Exactly solvable pieces for the SU(4) Heisenberg model on a partly triangle-decorated maple-leaf lattice, J = (3/4, 3/4, 3/4, 1)

SU(4) spins, each with four colours, sit on the infinite maple-leaf lattice with an extra site joined to both ends of each bond of one kind. Its 2D cell has nine sites (A1 to A6, B1 to B3), and A5(0,−1) is A5 shifted by (0,−1) cells. Each cell's 21 bonds form four symmetry classes:
class 1, J₁ = 3/4: A1–A3, A1–A4, A2–A5(0,−1), A2–A6(−1,−1), A3–A4, A5–A6(−1,0) (original bonds, making triangles)
class 2, J₂ = 3/4: A1–A2, A3–A6, A4–A5 (original bonds, making dimers)
class 3, J₃ = 3/4: A1–B1, A2–B1, A3–B2, A4–B3, A5–B3, A6–B2 (making three-site paths)
class 4, J₄ = 1: A1–A5(0,−1), A1–A6, A2–A3(−1,−1), A2–A4, A3–A5, A4–A6(−1,0) (original bonds, making hexagons)
H = Σ J Pᵢⱼ counts each bond once, and Pᵢⱼ swaps two sites' colours. Bound the ground-state energy per site, e.

Decimal bounds are rounded outwards (lower ones down, upper ones up). Gaps and percentages come from the printed numbers.

Let pₖ be the mean of ⟨P⟩ over class k. The classes have 2/3, 1/3, 2/3 and 2/3 bonds per site, so e = (1/2)p₁ + (1/4)p₂ + (1/2)p₃ + (2/3)p₄. An operator inequality on a small piece, averaged over its symmetry copies, constrains p₁, p₂, p₃ and p₄ in any state. Minimizing e under such constraints gives a lower bound. A piece's sites are numbered as listed. The sum C of all swaps within a set equals Σ (column − row) over the boxes of its Young diagram, which has at most four rows, and subsets' diagrams combine by the Littlewood–Richardson rule. Diagrams are given by row lengths, in the order of the C terms.

Single bonds allow −1 ≤ p₁, p₂, p₃, p₄ ≤ 1, so e ≥ −23/12, with the optimum p = (−1, −1, −1, −1).

Stars.
(a) On the four-arm star {A1, A2, A6, B1, A5(0,−1)}, P₁₂+P₁₃+P₁₄+P₁₅ = C(1…5) − C(2…5) has minimum −3, at [2,1³] [2,1,1] (C = −5, −2), and next −2, for example at [2,2,1] [2,2] (C = −2, 0). Its bonds 1–2 (class 2), 1–4 (class 3) and 1–3, 1–5 (class 4) give p₂ + p₃ + 2p₄ ≥ −3, which the last optimum's −4 violates.
(b) On the five-arm star {A1, A3, A4, A6, B1, A5(0,−1)}, P₁₂+P₁₃+P₁₄+P₁₅+P₁₆ = C(1…6) − C(2…6) has minimum −3, at [2,2,1,1] [2,2,1] (C = −5, −2) and [3,1³] [3,1,1] (C = −3, 0), and next −2, for example at [3,2,1] [3,2] (C = 0, 2). Its bonds 1–2, 1–3 (class 1), 1–5 (class 3) and 1–4, 1–6 (class 4) give 2p₁ + p₃ + 2p₄ ≥ −3, which the last optimum's −5 violates.
(c) On the six-arm star {A1, A2, A3, A4, A6, B1, A5(0,−1)}, P₁₂+P₁₃+P₁₄+P₁₅+P₁₆+P₁₇ = C(1…7) − C(2…7) has minimum −3, at [2³,1] [2³] (C = −6, −3), [3,2,1,1] [3,2,1] (C = −3, 0) and [4,1³] [4,1,1] (C = 0, 3), and next −2. Its bonds 1–3, 1–4 (class 1), 1–2 (class 2), 1–6 (class 3) and 1–5, 1–7 (class 4) give 2p₁ + p₂ + p₃ + 2p₄ ≥ −3, which the last optimum's −6 violates.
By p₃ ≥ −1, (a), (b) and (c), e = (1/6)p₃ + (1/12)(p₂ + p₃ + 2p₄) + (1/12)(2p₁ + p₃ + 2p₄) + (1/6)(2p₁ + p₂ + p₃ + 2p₄) ≥ −1/6 − 1/4 − 1/4 − 1/2 = −7/6, now at p = (0, 0, −1, −1).

Simplices gain nothing, as p = (0, 0, −1, −1) still satisfies all 3 inequalities kept for these pieces, which aren't listed here.

Complete multipartite pieces.
(d) On the complete bipartite graph of 2 + 3 sites {A1, A2, A4, B1, A5(0,−1)}, P₁₃+P₁₄+P₁₅+P₂₃+P₂₄+P₂₅ = C(1…5) − C(3…5) − C(1,2) has minimum −4, at [2,1³] [2,1] [1,1] (C = −5, 0, −1), and next −3, for example at [2,1³] [1³] [2] (C = −5, −3, 1). Its bonds 1–3, 2–5 (class 1), 1–4, 2–4 (class 3) and 1–5, 2–3 (class 4) give 2p₁ + 2p₃ + 2p₄ ≥ −4, which the last optimum's −4 just meets.
They gain nothing, as p = (0, 0, −1, −1) still satisfies all 4 inequalities kept for these pieces. The others aren't listed here.

Pieces with weighted inner bonds.
(e) On the triangle {B1, A1, A2}, 2(P₁₂+P₁₃) − P₂₃ = 2C(1…3) − 3C(2,3) has minimum −3, at [1³] [1,1] (C = −3, −1) and [2,1] [2] (C = 0, 1), and next 3, for example at [2,1] [1,1] (C = 0, −1). Its bonds 2–3 (class 2) and 1–2, 1–3 (class 3), counted with their weights, give −p₂ + 4p₃ ≥ −3, which the last optimum's −4 violates.
By p₄ ≥ −1, (a), (c) and (e), e = (1/15)p₄ + (1/20)(p₂ + p₃ + 2p₄) + (1/4)(2p₁ + p₂ + p₃ + 2p₄) + (1/20)(−p₂ + 4p₃) ≥ −1/15 − 3/20 − 3/4 − 3/20 = −67/60, now at p = (0, −1/5, −4/5, −1).

Trial states give upper bounds.
A group of n sites, antisymmetrized in n colours, has P = −1 inside. Between groups of n and m sites with s colours in common, ⟨P⟩ = s/(nm).
Colour {A1, A2, B1} with 1,2,3, {A3, A4, A5, A6(−1,0)} with 1,2,3,4, {B2} with 1 and {B3} with 1, and repeat in every cell. Then p₁ = (2 × (−1) + 4 × 1/4)/6 = −1/6, p₂ = (2 × (−1) + 1/4)/3 = −7/12, p₃ = (2 × (−1) + 4 × 1/4)/6 = −1/6 and p₄ = (2 × (−1) + 4 × 1/4)/6 = −1/6, so e ≤ −61/144 < −0.4236.
Random colours have e = 23/48, and the trial state gains 65/72 on that.

Each row keeps the pieces above it, except in the last column. Gaps run from the exact fractions above to the −61/144 of the trial state, relative to that gain.
pieces added | inequalities kept for these pieces (the strongest for each left side) | e ≥ | gap | e ≥ from these and single bonds
single bonds | 8 | −1.9167 | 165% | −1.9167
stars | 29 | −1.1667 | 82% | −1.1667
simplices | 3 | −1.1667 | 82% | −1.9167
complete multipartite pieces | 4 | −1.1667 | 82% | −1.4167
pieces with weighted inner bonds | 125 | −1.1167 | 77% | −1.4167
The last column also rests on:
  4p₁ − p₂ + 4p₃ + 4p₄ ≥ −7, from weights 2 (1–3, 1–4, 1–5, 2–3, 2–4, 2–5) and −1 (1–2) on the 5-site piece {A1, A2, A4, B1, A5(0,−1)}
  for complete multipartite pieces, e = (1/4)p₂ + (1/6)p₄ + (1/4)(2p₁ + 2p₃ + 2p₄) ≥ −1/4 − 1/6 − 1 = −17/12
  for pieces with weighted inner bonds, e = (3/8)p₂ + (1/6)p₄ + (1/8)(4p₁ − p₂ + 4p₃ + 4p₄) ≥ −3/8 − 1/6 − 7/8 = −17/12
Of the inequalities kept in all rows together, 155 aren't printed above, as no bound in the table needs them.

So −1.1167 ≤ e ≤ −0.4236. The trial state leaves slack 5/6 in p₄ ≥ −1, 23/12 in (a), 19/12 in (c) and 35/12 in (e). Multiplied by 1/15, 1/20, 1/4 and 1/20, that is 8%, 14%, 57% and 21% of the gap of 499/720.

With unweighted pieces alone, the bound depends on the number of colours as follows:
colours | inequalities that decide | e ≥
2 | p₃ + 2p₄ ≥ −1 (three-arm star); 2p₁ + p₃ + 2p₄ ≥ −1 (five-arm star); p₁ + p₂ + p₄ ≥ 0 (triangle); p₂ + 2p₃ ≥ 0 (triangle) | −4/15
3 | p₂ + p₃ + 2p₄ ≥ −2 (four-arm star); 2p₁ + p₃ + 2p₄ ≥ −2 (five-arm star); 2p₁ + p₂ + p₃ + 2p₄ ≥ −2 (six-arm star); p₁ + 2p₃ + p₄ ≥ −2 (square) | −7/9
4 | p₃ ≥ −1 (bond); p₂ + p₃ + 2p₄ ≥ −3 (four-arm star); 2p₁ + p₃ + 2p₄ ≥ −3 (five-arm star); 2p₁ + p₂ + p₃ + 2p₄ ≥ −3 (six-arm star) | −7/6
5 | p₃ ≥ −1 (bond); p₄ ≥ −1 (bond); 2p₁ + p₂ + p₃ + 2p₄ ≥ −4 (six-arm star) | −17/12
6 | p₃ ≥ −1 (bond); p₄ ≥ −1 (bond); 2p₁ + p₂ + p₃ + 2p₄ ≥ −5 (six-arm star) | −5/3
8 | p₁ ≥ −1 (bond); p₂ ≥ −1 (bond); p₃ ≥ −1 (bond); p₄ ≥ −1 (bond) | −23/12